Using the spin of an open shell in a 2-RDM bound: 8 electrons in 7 orbitals of triplet oxyallyl with its C2–C3 and C2–C4 bonds stretched to 2.65 Å

Triplet oxyallyl (C₃H₄O, SMILES O=C([CH2])[CH2], with its heavy atoms numbered from the left), with its C2–C3 and C2–C4 bonds stretched from 1.43 to 2.65 Å. Bond lengths in Å: C4–H8 1.07. We keep 8 electrons in 7 delocalized ROHF/6-31G* orbitals of the triplet, named by their main parts, and freeze the other 22. Filled in the mean field: 1 = σ(C4–H8), 2 = sp(C2), 3 = σ(C3–C2–C4). Half filled: 4 = p(C3) + p(C4), 5 = p(C3) − p(C4). Empty: 6 = σ*(C3–C2–C4), 7 = σ*(C4–H8).

H = Σ h_pq E_pq + ½ Σ (pq|rs)(E_pq E_rs − δ_qr E_ps), where E_pq = a_p†a_q + b_p†b_q, and a and b annihilate up and down electrons. Our bounds are for this finite model, defined by these rounded integrals, with h_pq = h_qp, (pq|rs) = (qp|rs) = (rs|pq) and all others zero. Repulsion integrals under 10 were replaced by their mean field. All energies are in millihartree.
h11 = −2944, h22 = −2552, h33 = −2232, h44 = −2089, h55 = −2089, h66 = −2255, h77 = −1968, h12 = 20, h13 = 28, h16 = −67, h17 = −223, h23 = 109, h26 = 52, h36 = 265, h37 = 18, h45 = 347, h67 = −28
(11|11) = 681, (11|22) = 216, (11|33) = 269, (11|44) = 303, (11|55) = 303, (11|66) = 300, (11|77) = 628, (22|22) = 550, (22|33) = 298, (22|44) = 218, (22|55) = 217, (22|66) = 302, (22|77) = 203, (33|33) = 310, (33|44) = 283, (33|55) = 283, (33|66) = 329, (33|77) = 260, (44|44) = 340, (44|55) = 341, (44|66) = 314, (44|77) = 291, (55|55) = 341, (55|66) = 314, (55|77) = 292, (66|66) = 368, (66|77) = 288, (77|77) = 639
(12|12) = 17, (13|13) = 21, (14|14) = 26, (15|15) = 26, (16|16) = 27, (17|17) = 140, (23|23) = 47, (26|26) = 57, (34|34) = 13, (35|35) = 14, (36|36) = 150, (37|37) = 15, (45|45) = 227, (46|46) = 17, (47|47) = 13, (56|56) = 17, (57|57) = 13, (67|67) = 19
(11|12) = −63, (11|13) = 17, (11|17) = 26, (11|23) = −60, (11|26) = 31, (11|36) = −144, (11|37) = −20, (11|45) = −187, (11|67) = 27, (22|12) = 44, (22|13) = −15, (22|17) = 18, (22|26) = −114, (33|13) = −15, (33|16) = 18, (33|17) = 36, (44|16) = 14, (44|17) = 52, (44|26) = 30, (55|16) = 14, (55|17) = 53, (55|26) = 31, (66|13) = −17, (66|16) = 23, (66|17) = 48, (66|26) = 13, (77|12) = −61, (77|13) = 23, (77|16) = −15, (77|23) = −59, (77|26) = 33, (77|36) = −140, (77|37) = −16, (77|45) = −180, (77|67) = 21
(12|13) = −11, (12|26) = −18, (12|36) = 13, (12|45) = 21, (13|16) = −23, (13|17) = −22, (13|36) = 13, (14|15) = −26, (14|47) = 15, (14|57) = −15, (15|47) = −15, (15|57) = 16, (16|17) = 25, (16|36) = −13, (17|23) = −11, (17|27) = −25, (17|36) = −35, (17|37) = 24, (17|45) = −50, (17|67) = −22, (23|36) = 60, (23|45) = 65, (27|45) = 10, (34|56) = 15, (35|46) = 15, (36|45) = 156, (37|67) = −16, (47|57) = −13

How cheaply can we narrow the window on the energy E of the lowest triplet, and how much comes from its spin alone? The variational 2-RDM (two-electron reduced density matrix) lower bound, or bootstrap, is a semidefinite program. Its unknowns are the one- and two-body moments (expectation values), and it minimizes ⟨H⟩ under conditions that the true state meets. The moments that it finds, the minimizer, need not be those of any state. They can be taken real, and averaged over spin rotations and the changes of orbitals' signs that leave H unchanged. For an open shell, averaging over rotations makes the program smaller but the bound weaker. We start with the sum rules ⟨N⟩ = 8, ⟨E_pq N⟩ = 8⟨E_pq⟩ and ⟨S²⟩ = 2, and with ⟨O†O⟩ ≥ 0 for every O that removes two electrons (the P condition), adds two (Q) or moves one (G). Our plan from the start is to take the state with Sz = S in place of the average over rotations. In the first step we compare that with some cheap conditions, and then we set a target for the gap. At each later step we try further conditions, going on to larger ones, up to a limit, if none gains much. We shortlist them by their results, and from that list keep the cheapest that meets the target, or else the cheapest that gains at least three quarters as much as the best.

For orbital 1, say, α1 = a1†a1, β1 = b1†b1, α1′ = 1 − α1, n1 = E11, m1 = 2 − n1, q1 = n1 − 1, S1 is its spin, and s1 projects on single occupation. A configuration lists the number of electrons in each orbital. The upper bound comes from a trial state, here the lowest triplet eigenvector, at −11994.302. Its main configurations, with their weights rounded down, are 2221100 53.1%, 2210210 15.2%, 2212010 14.9%, 2201120 14.2%, 2121110 0.41%, 0221102 0.31%. Numbers are computed in floating point unless they are called proved. Proved bounds are rounded outwards. Unproved energies and gains can be off by 1 in their last digit, as we round them so that they add up. Working uses the printed numbers, an expectation value given without working uses the unrounded moments, and a 0 may be a small number rounded.

Step 1. P, Q and G give −12003.614, which leaves a gap of 9.312. We show a few of the moments, rounded, in units of 10⁻⁴. We mostly pick ones that differ a lot from the trial state's, or that a test below depends on.
moment | meaning | trial state | minimizer
s4 | orbital 4 singly occupied | 6876 | 9435
s5 | orbital 5 singly occupied | 6876 | 9458
m1n6 | holes in σ(C4–H8) times electrons in σ*(C3–C2–C4) | 168 | 307
m1n7 | holes in σ(C4–H8) times electrons in σ*(C4–H8) | 300 | 422
q5n6 | excess electrons in orbital 5 times electrons in σ*(C3–C2–C4) | 30 | −148
E63² | a pair from σ(C3–C2–C4) to σ*(C3–C2–C4) | −5549 | −7614
E71E63 | electrons from σ(C4–H8) to σ*(C4–H8) and from σ(C3–C2–C4) to σ*(C3–C2–C4) | 247 | 697
Against the trial state, the minimizer changes the terms of H that move no electrons by −29.28. Among the others, it saves most on moving a pair from σ(C3–C2–C4) to σ*(C3–C2–C4) (−30.98).

To find the numbered tests, we scan thousands of simple inequalities at the minimizer, and pick a few that it breaks, favouring short ones with a large estimated gain. For contrast, we sometimes add one that it meets.

Erdahl's T1 condition is ⟨O†O + OO†⟩ ≥ 0 for any sum O of products of three annihilators. The three-body terms cancel.
(1) This tests the amplitude for moving two electrons from σ(C3–C2–C4) and orbital 4 to orbital 5 and σ*(C3–C2–C4) with the T1 operators u = a5b5a6, v = a3b4a5 and w = b3a4a5, writing (u,v) for ⟨u†v + vu†⟩.
(u,u) = ⟨α5β5α6 + α5′β5′α6′⟩ = ⟨1 − α5 − β5 − α6 + α5β5 + α5α6 + β5α6⟩ = 10000 − 4999 − 4999 − 2529 + 270 + 1229 + 1226 = 198
(v,v) = ⟨α3β4α5 + α3′β4′α5′⟩ = ⟨α3′ − α3′β4 − α3′α5 + β4α5⟩ = 2435 − 1267 − 1202 + 1568 = 1534
(w,w) = ⟨β3α4α5 + β3′α4′α5′⟩ = ⟨β3′ − β3′α4 − β3′α5 + α4α5⟩ = 2435 − 1267 − 1160 + 3136 = 3144
(u,v) = ⟨−a6†b5†b4a3⟩ = 699
(u,w) = ⟨a6†b5†b3a4⟩ = −1408
(v,w) = ⟨−a3†b4†b3a4⟩ = −35
For O = 2u − v + w, (O,O) = 4(198) + 1534 + 3144 − 4(699) + 4(−1408) − 2(−35) = −2888, which is impossible. The trial state gives 938. Mixing in 2888/3826 ≈ 75% of the trial state would repair it, so alone it can close at most that much of the gap.

(2) X = α6 + α7 + β7 − α1′ − β1′ takes integer values, so X(X − 1) ≥ 0.
⟨½X(X − 1)⟩ = ⟨α1′ + β1′ + α1′β1′ − α1′α6 − β1′α6 − α1′α7 − β1′α7 − α1′β7 − β1′β7 + α6α7 + α6β7 + α7β7⟩ = 125 + 125 + 104 − 75 − 79 − 106 − 105 − 105 − 106 + 41 + 40 + 105 = −36, which is impossible. The trial state gives 12.2. So alone it can close at most 36/48.2 ≈ 75% of the gap.

T2 is like T1, but for products of a creator followed by two annihilators. Braces limit O to some orbitals. Three sets in braces give the orbitals for each of O's three factors. Doublet or quartet limits O to that spin. We can ask that a few orbitals have a positive reduced density matrix, with only the electron numbers and spins that the other orbitals can complete. Its higher moments are new unknowns, shared with any other condition on those orbitals.
A condition's cost is its number of Lagrange multipliers: one for an equation or inequality, and r(r + 1)/2 for each spin block with r rows, which makes 3724 for P, Q and G. Its least eigenvalue is that of its matrix at the current minimizer, in the moments' units, with a row for each distinct product of operators. Its gain is the rise in the bound when we add it and solve again. A density matrix has a row for each allowed state. Higher moments are chosen to make the least eigenvalue as large as possible, even where kept conditions share them.
Instead of averaging over rotations, we can take the member |ψ⟩ of the multiplet with Sz = S. Its up and down moments are then separate unknowns, the sum rules say that N↑ − 5, N↓ − 3 and S₊ = Σ a_p†b_p annihilate it, and each block has one change in Sz instead of one spin.
To search for good orbitals for a type of condition, we estimate the gains of many choices, solve with up to three of the most promising, and list the best. Other candidates may just take the orbitals of a numbered test. In all we solve with 11 conditions, and list 7.
condition | cost | least eigenvalue | gain
(2) alone | 1 | – | 0.061
(1) alone | 1 | – | 0.371
T1 on {3,4,5,6} | 220 | −1010 | 3.658
quartet T2 on {1,4,5,7} | 300 | −26 | 0.939
doublet T1 on {4,5}{1,3,6}{3,5,6} | 325 | −594 | 3.671
density matrix of {3,4,5,6} | 878 | −34 | 4.356
P, Q and G for Sz = S | 10675 | – | 6.034
Taking Sz = S gains most in this table, but we put a low cap on the others' cost. Adding all of T1 instead would gain 7.593 at a cost of 6958. As planned, we take Sz = S from now on, and the gap falls to 3.278. We set a target of 0.3.

Step 2.
moment | meaning | trial state | minimizer
m1n7 | holes in σ(C4–H8) times electrons in σ*(C4–H8) | 300 | 391
n6n7 | electrons in σ*(C3–C2–C4) times electrons in σ*(C4–H8) | 115 | 202
α4 − β4 | spin density of orbital 4 | 6863 | 6823
α6 − β6 | spin density of σ*(C3–C2–C4) | 3057 | 3107
E71E63 | electrons from σ(C4–H8) to σ*(C4–H8) and from σ(C3–C2–C4) to σ*(C3–C2–C4) | 247 | 470

The negative eigenvalues of the whole T1 matrix, over spin orbitals, add up to −800 in those units, with most weight on products of the orbitals 167 (10%), 157 (9%), 137 (9%) and 147 (9%). Those of T2 add up to −3611, led by 6†17 (4%), 7†17 (4%), 1†17 (4%) and 3†17 (4%).

(3) This tests the amplitude for moving a pair from σ(C4–H8) to σ(C3–C2–C4) with the T1 operators u = a1b1a7 and v = a3b3a7.
(u,u) = ⟨α1β1α7 + α1′β1′α7′⟩ = ⟨α7 + α1′β1′ − α1′α7 − β1′α7⟩ = 104 + 92 − 96 − 101 = −1, which is already impossible
(v,v) = ⟨α3β3α7 + α3′β3′α7′⟩ = ⟨α7 + α3′β3′ − α3′α7 − β3′α7⟩ = 104 + 1390 − 20 − 56 = 1418
(u,v) = ⟨a3†b3†b1a1⟩ = 119
For O = 16u − v, (O,O) = 256(−1) + 1418 − 32(119) = −2646, which is impossible. The trial state gives 1278.

(4) The spin of σ*(C4–H8) can't pair fully with orbitals 4 and 5 at once. They have spin j ≤ 1, and its product with a spin ½ is at least −(j + 1)/2. So S7·(S4 + S5) ≥ −s7.
⟨s7 + S4·S7 + S5·S7⟩ = 17 + (−6) + (−6) = 5, so it holds. The trial state gives 19.3.

T2′ extends T2 by letting each of its two squares add its own single annihilators, on any of the same orbitals, to O. Spin-resolved P, Q and G count only the part of O|ψ⟩ whose spin equals its Sz = M ≥ 0. With O′ = [S₊, O] and O″ = [S₊, O′], its squared norm is ⟨O†O⟩ − ⟨O′†O′⟩/(2M + 2) + ⟨O″†O″⟩/(2(2M + 2)(2M + 3)).
We solve with 11 conditions, and list 8.
condition | cost | least eigenvalue | gain
T1 on {1,6,7} | 92 | −17 | 0.346
T2 on {4,5}†{1,7}{1,7} | 116 | −48 | 1.017
(3) for every choice of orbitals | 210 | – | 0.156
T2′ on {1,7} | 216 | −0.91 | 0.006
density matrix of {4,5,7} | 218 | – | 0.050
spin-resolved Q | 1687 | −4.1 | 0.070
spin-resolved P | 1687 | −3.4 | 0.030
spin-resolved G | 7301 | −38 | 0.468
We keep T2 on {4,5}†{1,7}{1,7}, and the gap falls to 2.261.

Step 3.
moment | meaning | trial state | minimizer
m1n7 | holes in σ(C4–H8) times electrons in σ*(C4–H8) | 300 | 347
m3n6 | holes in σ(C3–C2–C4) times electrons in σ*(C3–C2–C4) | 8955 | 8822
α1 − β1 | spin density of σ(C4–H8) | 31 | 20
α6 − β6 | spin density of σ*(C3–C2–C4) | 3057 | 3073
E71E63 | electrons from σ(C4–H8) to σ*(C4–H8) and from σ(C3–C2–C4) to σ*(C3–C2–C4) | 247 | 398

The negative eigenvalues of T1 add up to −694, led by 167 (10%), 147 (9%), 157 (9%) and 137 (9%). Those of T2 add up to −2933, led by 3†17 (4%), 6†17 (4%), 7†17 (4%) and 1†17 (3%).

(5) This tests the amplitude for moving a pair from σ(C4–H8) to σ(C3–C2–C4) with the T1 operators u = a1b1a7, v = a1a7b7, w = b2a3a7 and x = a3b3a7.
(u,u) = ⟨α1β1α7 + α1′β1′α7′⟩ = ⟨α7 + α1′β1′ − α1′α7 − β1′α7⟩ = 95 + 82 − 85 − 92 = 0
(v,v) = ⟨α1α7β7 + α1′α7′β7′⟩ = ⟨α1′ − α1′α7 − α1′β7 + α7β7⟩ = 103 − 85 − 80 + 85 = 23
(w,w) = ⟨β2α3α7 + β2′α3′α7′⟩ = ⟨α7 + β2′α3′ − β2′α7 − α3′α7⟩ = 95 + 2 − 21 − 20 = 56
(x,x) = ⟨α3β3α7 + α3′β3′α7′⟩ = ⟨α7 + α3′β3′ − α3′α7 − β3′α7⟩ = 95 + 1402 − 20 − 40 = 1437
(u,v) = ⟨b7†b1α1′ − b7†b1α7⟩ = 2 − (−6) = 8
(u,w) = ⟨−a3†b2†b1a1⟩ = −10
(u,x) = ⟨a3†b3†b1a1⟩ = 119
(v,w) = ⟨a1†b7†b2a3⟩ = 1
(v,x) = ⟨−a1†b7†b3a3⟩ = −1
(w,x) = ⟨b3†b2α3′ − b3†b2α7⟩ = −8 − 3 = −11
For O = 14u − 3v + 2w − x, (O,O) = 196(0) + 9(23) + 4(56) + 1437 − 84(8) + 56(−10) − 28(119) − 12(1) + 6(−1) − 4(−11) = −2670, which is impossible. The trial state gives 1225.

We solve with 15 conditions, and list 10.
condition | cost | least eigenvalue | gain
T1 on {1,6,7} | 92 | −13 | 0.209
T2 on {3,6,7}†{7}{1,7} | 168 | −11 | 0.054
T2′ on {1,7} | 216 | −0.63 | 0.001
T1 on {1,2,3,7} | 620 | −14 | 0.291
T1 on {1,3,6,7} | 620 | −34 | 0.622
T2 on {1,2,3,6,7}†{7}{1,3,7} | 1370 | −31 | 0.441
spin-resolved Q | 1687 | −5.8 | 0.065
spin-resolved P | 1687 | −5.2 | 0.020
T2′ on {1,3,7} | 1896 | −22 | 0.239
spin-resolved G | 7301 | −35 | 0.354
We keep T1 on {1,3,6,7}, and the gap falls to 1.639.

Step 4.
moment | meaning | trial state | minimizer
n6n7 | electrons in σ*(C3–C2–C4) times electrons in σ*(C4–H8) | 115 | 192
q5n7 | excess electrons in orbital 5 times electrons in σ*(C4–H8) | 0 | −47
α1 − β1 | spin density of σ(C4–H8) | 31 | 22
α2 − β2 | spin density of sp(C2) | 60 | 73
E71E63 | electrons from σ(C4–H8) to σ*(C4–H8) and from σ(C3–C2–C4) to σ*(C3–C2–C4) | 247 | 346
Against the trial state, the minimizer changes the terms of H that move no electrons by +1.42. Among the others, it saves most on moving two electrons from σ(C4–H8) and σ(C3–C2–C4) to σ*(C3–C2–C4) and σ*(C4–H8) (−0.69), then a pair from sp(C2) to σ*(C3–C2–C4) (−0.66), then two electrons from σ(C4–H8) and sp(C2) to σ*(C4–H8) (−0.55).

The negative eigenvalues of T1 add up to −623, led by 157 (11%), 147 (10%), 137 (5%) and 167 (5%). Those of T2 add up to −2503, led by 1†17 (3%), 5†17 (3%), 7†17 (3%) and 6†17 (3%).

We solve with 22 conditions, and list 12. From a long list like this one we also drop some at random, but never the best of all.
condition | cost | least eigenvalue | gain
T2′ on {1,2} | 216 | 4.7 | 0.000
density matrix of {1,3,7} | 218 | – | 0.155
T2 on {1,2,3,6,7}†{7}{1,3,7} | 1370 | −12 | 0.167
spin-resolved Q | 1687 | −4.5 | 0.051
spin-resolved P | 1687 | −5.1 | 0.013
T2 on {1,3,6,7}†{1,7}{6,7} | 1796 | −11 | 0.166
T1 on {1,2,3,6,7} | 2660 | −14 | 0.386
T1 on {1,4,5}{4,5,7}{1,2,3,7} | 4178 | −18 | 0.376
T2 on {1,2,3,6,7}†{7}{1,2,3,6,7} | 4710 | −15 | 0.377
spin-resolved G | 7301 | −20 | 0.202
T1 on {1,2,3,4,5,7} | 8610 | −18 | 0.490
T2 on {1,2,3,6,7}†{1,3,7}{1,6,7} | 11030 | −17 | 0.481
We keep T1 on {1,2,3,6,7}, and the gap falls to 1.253.

Step 5.
moment | meaning | trial state | minimizer
q4n6 | excess electrons in orbital 4 times electrons in σ*(C3–C2–C4) | −30 | −61
q5n7 | excess electrons in orbital 5 times electrons in σ*(C4–H8) | 0 | −54
α4 − β4 | spin density of orbital 4 | 6863 | 6854
α6 − β6 | spin density of σ*(C3–C2–C4) | 3057 | 3070
E71E63 | electrons from σ(C4–H8) to σ*(C4–H8) and from σ(C3–C2–C4) to σ*(C3–C2–C4) | 247 | 339

The negative eigenvalues of T1 add up to −542, led by 147 (13%), 157 (13%), 137 (5%) and 167 (5%). Those of T2 add up to −2017, led by 5†17 (4%), 7†57 (4%), 1†15 (4%) and 7†17 (3%).

(6) This tests the amplitude for moving an electron from orbital 4 to orbital 5 with the T1 operators u = b2b4b6, v = b2b5b6, w = b1b5b6 and x = b1b2b4.
(u,u) = ⟨β2β4β6 + β2′β4′β6′⟩ = ⟨β2′ − β2′β4 − β2′β6 + β4β6⟩ = 90 − 35 − 89 + 37 = 3
(v,v) = ⟨β2β5β6 + β2′β5′β6′⟩ = ⟨β2′ − β2′β5 − β2′β6 + β5β6⟩ = 90 − 41 − 89 + 44 = 4
(w,w) = ⟨β1β5β6 + β1′β5′β6′⟩ = ⟨β1′ − β1′β5 − β1′β6 + β5β6⟩ = 123 − 30 − 45 + 44 = 92
(x,x) = ⟨β1β2β4 + β1′β2′β4′⟩ = ⟨β4 + β1′β2′ − β1′β4 − β2′β4⟩ = 1550 + 12 − 41 − 35 = 1486
(u,v) = ⟨−b5†b4β2′ + b5†b4β6⟩ = −5 + (−2) = −7
(u,w) = ⟨b1†b5†b4b2⟩ = 6
(u,x) = ⟨−b6†b1β2′ + b6†b1β4⟩ = −0 + (−84) = −84
(v,w) = ⟨−b2†b1 + b2†b1β5 + b2†b1β6⟩ = −(−19) + (−13) + (−26) = −20
(v,x) = ⟨−b5†b6†b4b1⟩ = 7
(w,x) = ⟨b5†b6†b4b2⟩ = 5
For O = 19u + 17v + 3w + x, (O,O) = 361(3) + 289(4) + 9(92) + 1486 + 646(−7) + 114(6) + 38(−84) + 102(−20) + 34(7) + 6(5) = −4249, which is impossible. The trial state gives 1085.

We solve with 8 conditions, and list 7.
condition | cost | least eigenvalue | gain
T1 on {1,2}{2,6}{4,5} | 462 | −6.9 | 0.027
spin-resolved Q | 1687 | −6.0 | 0.022
spin-resolved P | 1687 | −6.2 | 0.005
spin-resolved G | 7301 | −42 | 0.168
T1 on {1,2,3,4,5,7} | 8610 | −24 | 0.429
T2′ on {1,3,6,7} | 9912 | −14 | 0.275
T2 on {1,3,4,5,6,7}†{1,7}{1,4,5,7} | 11436 | −32 | 0.405
We keep T1 on {1,2,3,4,5,7}, and the gap falls to 0.824.

Step 6.
moment | meaning | trial state | minimizer
n6 | electrons in σ*(C3–C2–C4) | 6147 | 6131
q5n7 | excess electrons in orbital 5 times electrons in σ*(C4–H8) | 0 | −52
α2 − β2 | spin density of sp(C2) | 60 | 66
α6 − β6 | spin density of σ*(C3–C2–C4) | 3057 | 3062
E71E63 | electrons from σ(C4–H8) to σ*(C4–H8) and from σ(C3–C2–C4) to σ*(C3–C2–C4) | 247 | 312

The negative eigenvalues of T1 add up to −273, led by 157 (10%), 147 (8%), 146 (6%) and 167 (6%). Those of T2 add up to −1111, led by 4†17 (2%), 7†17 (2%), 1†17 (2%) and 5†17 (2%).

(7) This tests the amplitude for moving an electron from σ(C4–H8) to sp(C2) with the T1 operators u = b2b4b6, v = b2b5b6, w = b1b4b6 and x = b1b5b6.
(u,u) = ⟨β2β4β6 + β2′β4′β6′⟩ = ⟨β2′ − β2′β4 − β2′β6 + β4β6⟩ = 5
(v,v) = ⟨β2β5β6 + β2′β5′β6′⟩ = ⟨β2′ − β2′β5 − β2′β6 + β5β6⟩ = 7
(w,w) = ⟨β1β4β6 + β1′β4′β6′⟩ = ⟨β1′ − β1′β4 − β1′β6 + β4β6⟩ = 72
(x,x) = ⟨β1β5β6 + β1′β5′β6′⟩ = ⟨β1′ − β1′β5 − β1′β6 + β5β6⟩ = 98
(u,v) = ⟨−b5†b4β2′ + b5†b4β6⟩ = −6
(u,w) = ⟨−b2†b1 + b2†b1β4 + b2†b1β6⟩ = −15
(u,x) = ⟨b1†b5†b4b2⟩ = 1
(v,w) = ⟨b2†b5†b4b1⟩ = −1
(v,x) = ⟨−b2†b1 + b2†b1β5 + b2†b1β6⟩ = −21
(w,x) = ⟨−b5†b4β1′ + b5†b4β6⟩ = 13
For O = 5u + 5v + w + x, (O,O) = 25(5) + 25(7) + 72 + 98 + 50(−6) + 10(−15) + 10(1) + 10(−1) + 10(−21) + 2(13) = −164, which is impossible. The trial state gives 77.

We solve with 16 conditions, and list 12.
condition | cost | least eigenvalue | gain
(7) with any coefficients | 10 | −3.3 | 0.008
density matrix of {4,5,6} | 218 | – | 0.006
density matrices of {1,2,6}, {1,4,5}, {4,5,6} and {4,5,7} | 872 | – | 0.045
spin-resolved Q | 1687 | −2.8 | 0.015
spin-resolved P | 1687 | −3.1 | 0.001
spin-resolved G | 7301 | −22 | 0.084
T1 on {1,2,3,4,5,6} | 8610 | −11 | 0.125
T2 on {1,4,5,6,7}†{1,4,5}{4,5,7} | 11030 | −8.0 | 0.021
T2 on {1,3,4,5,6,7}†{1,7}{1,4,5,7} | 11436 | −13 | 0.051
all of T1 | 23016 | −25 | 0.259
T2 on {1,3,4,5,6,7}†{1,3,7}{4,5,7} | 25002 | −14 | 0.079
T2 on {1,4,5,6,7}†{4,5,6,7}{1,3,4,5,6,7} | 58100 | −22 | 0.127
The last addition has cut the gain of T2 on {1,3,4,5,6,7}†{1,7}{1,4,5,7} from 0.405 to 0.051. We keep all of T1, and the gap falls to 0.565.

We stop here, at our limit of six steps.

The bound falls short of the target. All three spin-resolved conditions, in place of our additions, would leave 2.772. Leaving out each addition in turn would lose 0.000, 0.000, 0.000, 0.000 and 0.259. For comparison, P, Q and G for Sz = S would leave 0.030 with all of T2′ at a cost of 276276.

For the conditions that we kept, the Lagrange multipliers write H as a constant plus terms with nonnegative expectation values (a sum-of-squares certificate, too long to print). Rounding them and the trial state, checking in exact arithmetic and rounding the result outwards proves −11994.868 ≤ E ≤ −11994.302.
Evaluating the certificate in the trial state shows where the remaining gap is, rounded so as to add up: 0.004 in P, 0.040 in Q, 0.217 in G and 0.304 in all of T1. The other conditions have under 0.001 each.